Frustrating spins 1 on a triangle of triangles

All 9 sites have spin s = 1. H = Σ J Sᵢ·Sⱼ over 12 bonds:
J = 4 on 1–2, 1–3, 4–5, 4–6, 7–8, 7–9
J = 3 on 1–9, 3–4, 6–7
J = x on 2–3, 5–6, 8–9
As x rises from 0, bound the first point x* at which the ground state's total spin changes.

Bounds are rounded outwards (lower ones down, upper ones up), and the intercepts and slopes of the states' lines are rounded up. Percentages come from the printed bounds.

Write H = A + xB. For x ≤ 0, Lieb–Mattis applies to the sublattices {1,4,7} and {2,3,5,6,8,9}, of spins 3×1 = 3 and 6×1 = 6, so S = 3. Let E be the lowest energy with S = 3, and F that of the other 9 sectors. Certified diagonalization (0.5 s) gives, at x = 0:
S | multiplets | energy ≥ | slope ⟨B⟩ ≤
0 | 232 | −35.723 | 2.093
1 | 603 | −37.959 | 1.866
2 | 750 | −40.667 | 2.305
3 | 672 | −43.164 | 2.886
4 | 468 | −34.918 | 2.870
5 | 258 | −24.953 | 2.847
6 | 111 | −13.291 | 2.839
The 3 sectors left out have energy ≥ 0.341.

Split B into solvable pieces:
  S₂·S₃ ≥ −1×(1 + 1) = −2; likewise S₅·S₆ and S₈·S₉
So B ≥ −3×2 = −6. By Weyl, F ≥ −40.667 − 6x while E's state at x = 0 gives E ≤ −43.163 + 2.886x, so x* ≥ 2.496/8.886 ≥ 0.280.

E and F are concave, so they lie above their chords and below their states' lines ⟨A⟩ + x⟨B⟩. The spin holds while one of E's lines is under F's chords, and has changed once one of F's lines is under E's chords. A coarse scan first finds the spin changed at x = 3, so start there.
x = 3: E ≥ −34.749 with line −42.731 + 2.661x, and F ≥ −38.357 (S = 0) with line −30.331 − 2.675x.
  −43.163 + 2.886x minus F's chord is −2.496 at 0 and 3.852 at 3, so x* ≥ 3×2.496/6.348 ≥ 1.17.
  −30.331 − 2.675x minus E's chord is 12.833 at 0 and −3.607 at 3, so x* ≤ 3×12.833/16.44 ≤ 2.35.
x = 2: E ≥ −37.479 with line −43.045 + 2.784x, and F ≥ −37.219 (S = 2) with line −39.527 + 1.155x.
  [0, 2] is safe: at worst, at 2, −37.477 < −37.219.
  −43.045 + 2.784x minus F's chord is −0.258 at 2 and 3.664 at 3, so x* ≥ 2 + 1×0.258/3.922 ≥ 2.06.
  −39.527 + 1.155x minus E's chord is 0.262 at 2 and −1.313 at 3, so x* ≤ 2 + 1×0.262/1.575 ≤ 2.17.
x = 2.2: E ≥ −36.924 with line −43.007 + 2.766x, and F ≥ −36.998 (S = 2) with line −39.334 + 1.063x.
  −43.007 + 2.766x minus F's chord is −0.256 at 2 and 0.0762 at 2.2, so x* ≥ 2 + 0.2×0.256/0.3322 ≥ 2.1541.
  −39.334 + 1.063x minus E's chord is 0.271 at 2 and −0.0714 at 2.2, so x* ≤ 2 + 0.2×0.271/0.3424 ≤ 2.1583.

So 2.1541 ≤ x* ≤ 2.1583. The width is 0.19% of the lower end, and Weyl's bound reached 13% of that end. To first order in x, S = 2 would cross at (−40.667 + 43.164)/(2.886 − 2.305) ≈ 4.30. Classical spins start to cant near 2.00. Further diagonalization finds a ground state with S = 2 at x = 2.17; S = 0 at x = 3, 4.5, 6, 9, 15 and 30.